The order of the low levels of Li₂⁴⁺ beside a charge −1 (line, R = 0.6 bohr)

Two electrons move in the continuum around fixed point charges: Li(1), Li(2) and X lie on a line in that order, with spacing R, where R = 0.6. In atomic units Ĥ = h₁ + h₂ + 1/r₁₂, with h = −∇²/2 − 3/r_Li(1) − 3/r_Li(2) + 1/r_X. Energies omit the Coulomb energy among the centres, −3/0.6 + 9/0.6 − 3/1.2 = 7.5. The point group is C∞v, of whose rotations about the z axis only multiples of 45° are used to sort the states. Levels are numbered 1¹Σ⁺, 2¹Σ⁺, … in each sector. How much of their order can be proved?

Bounds are rounded outwards (lower ones down, upper ones up). Gaps come from the printed numbers.

The states of h below −1.12 are counted by the eigenvalues above 1 of its Birman–Schwinger kernel. Expanding that in 1518 Sturmians, with a bound on the rest, shows that eigenvalue number 15 is at most 0.91, so there are only 14: 6×σ + 3×π + δ. Gaussian orbitals |i⟩ approximate those, and 6×σ + 3×π + δ more allow for correlation. Bounds on their residuals prove h ≥ Σ eᵢ|i⟩⟨i| − 1.12(1 − P), where P projects on all 28. These are the main ones used below, with their radius about the centre of |charge|, their mean inverse distance from each kind of centre (which shows where they sit) and their e:

orbital | √⟨r²⟩ | ⟨1/r_Li(1)⟩ | ⟨1/r_Li(2)⟩ | ⟨1/r_X⟩ | e
1σ | 0.524 | 2.86 | 2.52 | 1.09 | −9.280
2σ | 0.784 | 2.02 | 2.24 | 1.22 | −4.601
1π | 1.14 | 1.16 | 1.10 | 0.79 | −3.115
3σ | 1.58 | 1.00 | 0.82 | 0.67 | −2.621
4σ | 2.2 | 0.68 | 0.73 | 0.54 | −1.700

Without repulsion a configuration has its bare energy, the sum of its e. A state with an electron outside P is only known to lie above −9.280 − 1.12 = −10.400, a ceiling on every bound from these orbitals. Bazley's projection restores part of the repulsion: by Cauchy–Schwarz, 1/r₁₂ is at least the operator that is (Q r₁₂ Q)⁻¹ on a set Q of configurations and 0 elsewhere, so that replacement lowers every level. Here Q holds all 784 products, and the true Ĥ in the same space gives upper bounds (17 s). Each gap is relative to the level's distance below the one-electron ion at −9.279.

level | leading configuration (uncertified) | its bare energy | lower | upper | gap
1¹Σ⁺ | (1σ)² 99% | −9.280 − 9.280 = −18.560 | −16.667 | −16.567 | 1.4%
1³Σ⁺ | 1σ 2σ 99% | −9.280 − 4.601 = −13.881 | −12.694 | −12.675 | 0.56%
2¹Σ⁺ | 1σ 2σ 94% | −9.280 − 4.601 = −13.881 | −12.171 | −12.049 | 4.4%
1³Π | 1σ 1π 97% | −9.280 − 3.115 = −12.395 | −11.445 | −11.432 | 0.60%
1¹Π | 1σ 1π 94% | −9.280 − 3.115 = −12.395 | −11.320 | −11.285 | 1.7%
2³Σ⁺ | 1σ 3σ 97% | −9.280 − 2.621 = −11.901 | −11.175 | −11.168 | 0.37%
3¹Σ⁺ | 1σ 3σ 93% | −9.280 − 2.621 = −11.901 | −11.079 | −11.054 | 1.4%
3³Σ⁺ | 1σ 4σ 97% | −9.280 − 1.700 = −10.980 | −10.438 | −10.401 | 3.3%

The same calculation puts every other level at −10.400 or above, so exactly 3·1 + 1·2 + 3·3 + 1·6 = 20 states lie lower, counting each level's spin and spatial degeneracy. The proved order is 1¹Σ⁺ < 1³Σ⁺ < 2¹Σ⁺ < 1³Π < 1¹Π < 2³Σ⁺ < 3¹Σ⁺ < 3³Σ⁺.

Separate Temple–Lehmann bounds with correlated Gaussians narrow 1¹Σ⁺ to [−16.5731770, −16.5731616], 1³Σ⁺ to [−12.678160, −12.677667], 2¹Σ⁺ to [−12.06552, −12.06485], 1³Π to [−11.434761, −11.434392] and 3¹Σ⁺ to [−11.0589, −11.0575].

Where one configuration makes up at least half of both a triplet and a singlet of the same symmetry, the best of these enclosures test Hund's rule. The means are those of the pure configuration in each spin:

configuration | levels | ⟨r₁₂⟩ | ⟨1/r₁₂⟩ | singlet − triplet | lower level
1σ 2σ | 1³Σ⁺, 2¹Σ⁺ | 0.944, 0.692 | 1.24, 2.01 | [0.612147, 0.613310] | triplet
1σ 1π | 1³Π, 1¹Π | 1.18, 1.07 | 1.01, 1.23 | [0.114392, 0.149761] | triplet
1σ 3σ | 2³Σ⁺, 3¹Σ⁺ | 1.52, 1.50 | 0.767, 0.919 | [0.1091, 0.1175] | triplet